Temple and Schur bounds for Cu₂Ni₂ as an open chain of 4

Sites 1, 4 are Cu²⁺ (s = 1/2); sites 2, 3 are Ni²⁺ (s = 1). H = Σ J Sᵢ·Sⱼ over 3 bonds (model values, cm⁻¹):
J = 24 on 3–4
J = 22 on 1–2
J = −6 on 2–3
Bound E(S), the lowest energy of total spin S, and find the ground state's spin.

Bounds are rounded outwards (lower ones down, upper ones up), and the squared elements w and the terms of Schur's sum are rounded up. Errors and differences come from the printed numbers.

With S(…) summing spins, H is H₀ = 22 S₁·S₂ + 24 S₃·S₄ plus V = −6 S₂·S₃. If S(1,2) and S(3,4) have spins a and b, H₀ has Kambe's levels ε = 11 a(a+1) + 12 b(b+1) − 63.25. Also −6 S₂·S₃ ≥ −6×1×1 = −6.

By Weyl, a sector's nth level is at least its nth ε − 6; ρ is this bound for n = 2. Its first Kambe state has ⟨H⟩ = η ≥ E, where each bond of V adds J × projection factors × the dot product of the groups it joins. V's squared elements w to other states follow from 6j symbols, and only nonzero ones are listed. Temple gives E ≥ η − Σw/(ρ − η) if η < ρ. The Schur complement gives E ≥ L if L < ρ and Σ w/(ε − 6 − L) ≤ η − L.

S = 1, 4 multiplets: (a, b) = (1/2, 1/2) at ε = −46, (3/2, 1/2) at −13, (1/2, 3/2) at −10, (3/2, 3/2) at 23.
  η = −46 − 6×(4/3)×(4/3)×(1/4) = −146/3, between −48.66667 and −48.66666, and ρ = −19.
  To (3/2, 1/2) at −13: w = 6²×32/81 < 14.223
  To (1/2, 3/2) at −10: w = 6²×32/81 < 14.223
  To (3/2, 3/2) at 23: w = 6²×10/81 < 4.4445
  Temple: E ≥ −48.66667 − 32.8905/29.66666 ≥ −49.776.
  Schur: L = −49.621 works, as 14.223/30.621 + 14.223/33.621 + 4.4445/66.621 ≤ 0.46449 + 0.42304 + 0.06672 = 0.95425 ≤ 0.95433.

S = 0, 2 multiplets: (a, b) = (1/2, 1/2) at ε = −46, (3/2, 3/2) at 23.
  η = −46 − 6×(4/3)×(4/3)×(−3/4) = −38, and ρ = 17.
  To (3/2, 3/2) at 23: w = 6²×2/9 = 8
  Temple: E ≥ −38 − 8/55 ≥ −38.146.
  Schur: L = −38.146 works, as 8/55.146 ≤ 0.1451 ≤ 0.146.

Diagonalization certifies −49.3821 ≤ E(1) ≤ −49.3820. Errors from that upper end, relative to η − E ≈ −48.66666 + 49.382 = 0.71534, with Schur and Ritz keeping the lowest Kambe states exactly:
  Weyl: ≥ −52 (366%)
  Temple: ≥ −49.776 (55%)
  1 state: ≥ −49.621 (33%), ≤ −48.66666 (100%)
  2 states: ≥ −49.493 (16%), ≤ −48.999 (54%)
  3 states: ≥ −49.400 (2.5%), ≤ −49.297 (12%)
Second-order perturbation theory, −48.66666 − 14.223/33 − 14.223/36 − 4.4445/69 ≈ −49.557, is too low by 24% of η − E.

For other spins Weyl gives E(2) ≥ −19 from (3/2, 1/2), E(3) ≥ 17 from (3/2, 3/2). So S = 1 is lowest, by between −38.146 + 49.382 = 11.236 and −38 + 49.3821 = 11.3821 cm⁻¹.